The Neumann gap of a polyomino of 16 squares

· A · · ·
B C D · E
F G H I J
K L M N O
· P · · ·

With ∂ψ/∂n = 0 on the boundary of these 16 unit squares, the continuum −∇² has λ₁ = 0. Bound λ₂. Refine the bounds with high-order elements.

Bounds are rounded outwards (lower ones down, upper ones up). Widths come from the printed bounds.

Let m be the mean of ψ on a square. Over adjacent pairs, Σ(m − m′)² ≤ ∫|∇ψ|², and the variance within the squares is at most ∫|∇ψ|²/π². Adding the variances between and within them gives 1/λ₂ ≤ 1/a + 1/π², where a is the gap of the squares' graph Laplacian.

Dropping BF, CG, KL, LM, MN and NO leaves a tree. Join every pair of squares by its path. By Cauchy–Schwarz, 16/a is at most the largest total length of the paths through one link.

link | smaller side | sizes | each side's summed distances to it | total length
GH | FGKLP | 5, 11 | 6, 21 | 5×11 + 11×6 + 5×21 = 226
HI | EIJNO | 5, 11 | 6, 21 | 5×11 + 11×6 + 5×21 = 226
DH | ABCD | 4, 12 | 5, 23 | 4×12 + 12×5 + 4×23 = 200
CD | ABC | 3, 13 | 2, 35 | 3×13 + 13×2 + 3×35 = 170
IJ | EJO | 3, 13 | 2, 33 | 3×13 + 13×2 + 3×33 = 164
FG | FK | 2, 14 | 1, 35 | 2×14 + 14×1 + 2×35 = 112
GL | LP | 2, 14 | 1, 35 | 2×14 + 14×1 + 2×35 = 112
AC | A | 1, 15 | 0, 49 | 15 + 49 = 64
BC | B | 1, 15 | 0, 49 | 15 + 49 = 64
FK | K | 1, 15 | 0, 49 | 15 + 49 = 64
LP | P | 1, 15 | 0, 49 | 15 + 49 = 64
EJ | E | 1, 15 | 0, 47 | 15 + 47 = 62
JO | O | 1, 15 | 0, 47 | 15 + 47 = 62
IN | N | 1, 15 | 0, 37 | 15 + 37 = 52
HM | M | 1, 15 | 0, 31 | 15 + 31 = 46

So a ≥ 8/113 and λ₂ ≥ 0.0702. The full Laplacian has the diagonal (1, 2, 4, 2, 1, 3, 4, 4, 3, 3, 2, 4, 3, 3, 2, 1). With 0.243 taken off it, the pivots are 0.757, 1.76, 1.87, 1.22, 0.757, 1.94, 1.92, 1.53, 2.10, 0.961, 0.406, −7.28, 4.47, 2.30, 0.178, 0.014. Only L's is negative, so a > 0.243 and λ₂ ≥ 0.237. From above, try a bilinear ψ with these corner values:

  · −11 −12   ·   ·   ·
−12 −11  −8  −5  23  22
−12 −10  −6   2  18  21
−11  −9  −3   6  14  18
−10  −8  −4   6  14  17
  ·  −7  −8   ·   ·   ·

Summed from A to P, ∫|∇ψ|² = (46 + 16 + 88 + 328 + 76 + 30 + 178 + 508 + 928 + 148 + 30 + 154 + 544 + 384 + 76 + 52)/6 = 1793/3, ∫ψ² = (3988 + 4564 + 2800 + 808 + 15910 + 3984 + 1852 + 256 + 4048 + 11416 + 3264 + 1372 + 328 + 3792 + 8968 + 1660)/36 = 34505/18 and ∫ψ = 1. Without its mean, ψ gives λ₂ ≤ 0.312. On triangles of diameter h, Crouzeix–Raviart elements with Liu's correction, and conforming linear ones, give these lower and upper bounds:

h | edges | lower | upper | width/upper | time
1 | 107 | 0.259 | 0.313 | 17% | 10 ms
1/2 | 406 | 0.273 | 0.294 | 7.1% | 30 ms
1/4 | 1580 | 0.2791 | 0.2869 | 2.7% | 50 ms
1/8 | 6232 | 0.2813 | 0.2844 | 1.1% | 0.4 s (also bounding λ₃ to λ₆)

The finest mesh also proves λ₃ ≥ ρ = 0.643. For a normalized trial state u of energy Λ < ρ and a field σ with div σ = −Λu and σ·n = 0 on the walls, let η² = ∫|σ − ∇u|². Lehmann–Goerisch gives 1/λ₂ ≤ 1/Λ + ρη²/(Λ²(ρ − Λ)).

degree | triangles | η² | lower | upper Λ | width/upper | time
2 | 64 | 0.00565 | 0.2769 | 0.28683 | 3.5% | 30 ms
3 | 208, graded | 7.4×10⁻⁵ | 0.28274 | 0.282881 | 0.050% | 50 ms
4 | 352, graded | 2.1×10⁻⁶ | 0.2828245 | 0.28282834 | 0.0014% | 0.1 s